The 2sσ level of NaH¹¹⁺ at R = 0.6 bohr

An electron in ℝ³ has H = −½Δ − 11/r_A − 1/r_B in atomic units, with A and B fixed 0.6 apart. In ξ = (r_A+r_B)/0.6 and η = (r_B−r_A)/0.6, 2sσ has axial angular momentum m = 0, one node in ξ and no node in η. We enclose the 2sσ eigenvalue E.

Bounds are rounded outwards (lower ones down, upper ones up). Gaps and percentages come from the printed numbers, unless stated otherwise.

At R = 0 the level is the 2s state of charge 12, at −18. At large R, 2sσ becomes A's n = 2 parabolic state with n₁ = 1, n₂ = 0, at −121/8. The multipole series −121/8 − 1/R + 3/(11R²) − 6/(121R³) estimates −16.264, without proof.

With E = −(50/9)p², 2r_Ar_B(H−E) splits into
X = −∂(ξ²−1)∂ + p²(ξ²−1) − 7.2ξ on ξ > 1 and Y = −∂(1−η²)∂ + p²(1−η²) − 6η on |η| < 1.
Let α be X's second eigenvalue, and β Y's lowest. Both grow with p, and they cancel at the p of 2sσ. So any p and λ with α ≥ λ ≥ −β prove E ≥ −(50/9)p², and the reverse inequalities prove the reverse.

For a lower bound take p = 1.715 and λ = 1.95, and put ν = 7.2/2p = 720/343 and x = 3.43(ξ−1). Expand in Laguerre functions, f = e^(−x/2) Σ cₖLₖ(x). X is the diagonal 6.86(k+1/2) − ν(ν−1) − 7.2, plus D†D with D = x d/dx + x/2 − 377/343. D†D is a sum of squares that link neighbouring k. Dropping the squares that reach k ≥ 3 can only lower X − 1.95. It leaves a diagonal tail ≥ 12.5 and this form, exact in the proof and rounded here:
−8.027c₀² − 1.167c₁² + 5.693c₂² + (1.099c₀ + c₁)² + (0.09913c₁ + 2c₂)².
Gaussian elimination, here and below on the exact form, gives the pivots −6.82 (c₀), 0.0198 (c₁), 7.71 (c₂). Each negative one counts an eigenvalue under λ, and with one negative pivot, α ≥ 1.95.

On series Σ (2l+1)uₗPₗ(η) of Legendre polynomials, Y + 1.95 has the form Σ [(2l+1)(l²+l−4.05)uₗ² + 6(l+1)(uₗ−uₗ₊₁)² + 2.941225(l+1)(l+2)(uₗ−uₗ₊₂)²/(2l+3)]. Dropping the squares that reach l ≥ 6 leaves a tail ≥ 37.95 and this symmetric 6×6 band matrix:
l | diagonal | to l+1 | to l+2 | pivot
0 | 3.911 | −6 | −1.961 | 3.91
1 | 15.38 | −12 | −3.529 | 6.17
2 | 46.75 | −18 | −5.042 | 9.29
3 | 107.7 | −24 | −6.536 | 29.6
4 | 202.6 | −30 | – | 150
5 | 322.0 | – | – | 311
With no negative pivot, β ≥ −1.95 and E ≥ −(50/9)(1.715)² ≥ −16.35.

For an upper bound keep every square, but set the coefficients with k ≥ 3 or l ≥ 6 to zero, which can only raise α and β. At p = 1.705, λ = 1.9 and ν = 720/341, X − 1.9 gives
−8.037c₀² − 1.217c₁² + 5.603c₂² + (1.111c₀ + c₁)² + (0.1114c₁ + 2c₂)² + (−0.8886c₂)²,
with pivots −6.80 (c₀), −0.0227 (c₁), 12.6 (c₂), so α < 1.9. Y + 1.9 gives Σ [(2l+1)(l²+l−4.1)uₗ² + 6(l+1)(uₗ−uₗ₊₁)² + 2.907025(l+1)(l+2)(uₗ−uₗ₊₂)²/(2l+3)], which is about −0.49 at (u₀, u₁, u₂, u₃, u₄, u₅) = (18, 10, 4, 1, 0, 0). So β < −1.9 and E < −16.15.

Keeping N Laguerre and L Legendre terms, and tuning p, gives these bounds on E. The spreads are the distances between the two bounds on α, and on β, at the true p.
N | L | α spread | β spread | lower | upper | gap/(−E) | time
0 | 0 | – | – | −30.4 | none | – | 10 ms
3 | 2 | 0.0003 | 4 | −22.7 | −14.6 | 50% | 8 ms
3 | 4 | 0.0003 | 0.2 | −16.54 | −16.21 | 2.0% | 7 ms
3 | 6 | 0.0003 | 0.0006 | −16.2375 | −16.2356 | 0.012% | 9 ms
4 | 8 | 2×10⁻⁵ | 4×10⁻⁷ | −16.235966 | −16.235927 | 0.00024% | 9 ms
5 | 8 | 2×10⁻⁶ | 4×10⁻⁷ | −16.2359438 | −16.2359398 | 2.5×10⁻⁵% | 9 ms
6 | 10 | 2×10⁻⁷ | 9×10⁻¹¹ | −16.23594126 | −16.23594091 | 2.2×10⁻⁶% | 7 ms
The first row, with no squares, solves 6p + 3.6/p − 12.96/p² = 13.2. With long cuts but one whole group of squares omitted, the bound is −20.5 without 6(1−η) (26% too low), −18.8 without p²(1−η²) (16% too low) and −18.4 without D†D (13% too low). The estimate −16.264 was 0.17% too low.

Uncertified, the eigenfunctions of X and Y for 2sσ have ⟨ξ⟩ = 1.794, ⟨ξ²⟩ = 3.703, ⟨η⟩ = 0.766 and ⟨η²⟩ = 0.639. So ⟨1/r_A⟩ = (10/3)(1.794 + 0.766)/(3.703 − 0.639) = 2.79, ⟨1/r_B⟩ = (10/3)(1.794 − 0.766)/(3.703 − 0.639) = 1.12. Their unrounded values give ⟨−½Δ⟩ = 15.5 and, by the virial theorem, dE/dR = 1.2.

Changing the number of ξ nodes from 1, cuts that reach a gap of 0.01% before rounding give:
level | ξ, η nodes | p | N | L | E
1sσ | 0, 0 | 3.3 | 2 | 8 | [−62.170, −62.167]
2sσ | 1, 0 | 1.7 | 3 | 7 | [−16.237, −16.235]
3sσ | 2, 0 | 1.2 | 4 | 6 | [−7.4189, −7.4181]
4sσ | 3, 0 | 0.87 | 7 | 6 | [−4.2434, −4.2433]
5sσ | 4, 0 | 0.70 | 11 | 5 | [−2.7456, −2.7454]
Written as −144/(2(n−δ)²), their midpoints have the quantum defects δ ≈ −0.076, −0.106, −0.115, −0.119 and −0.121.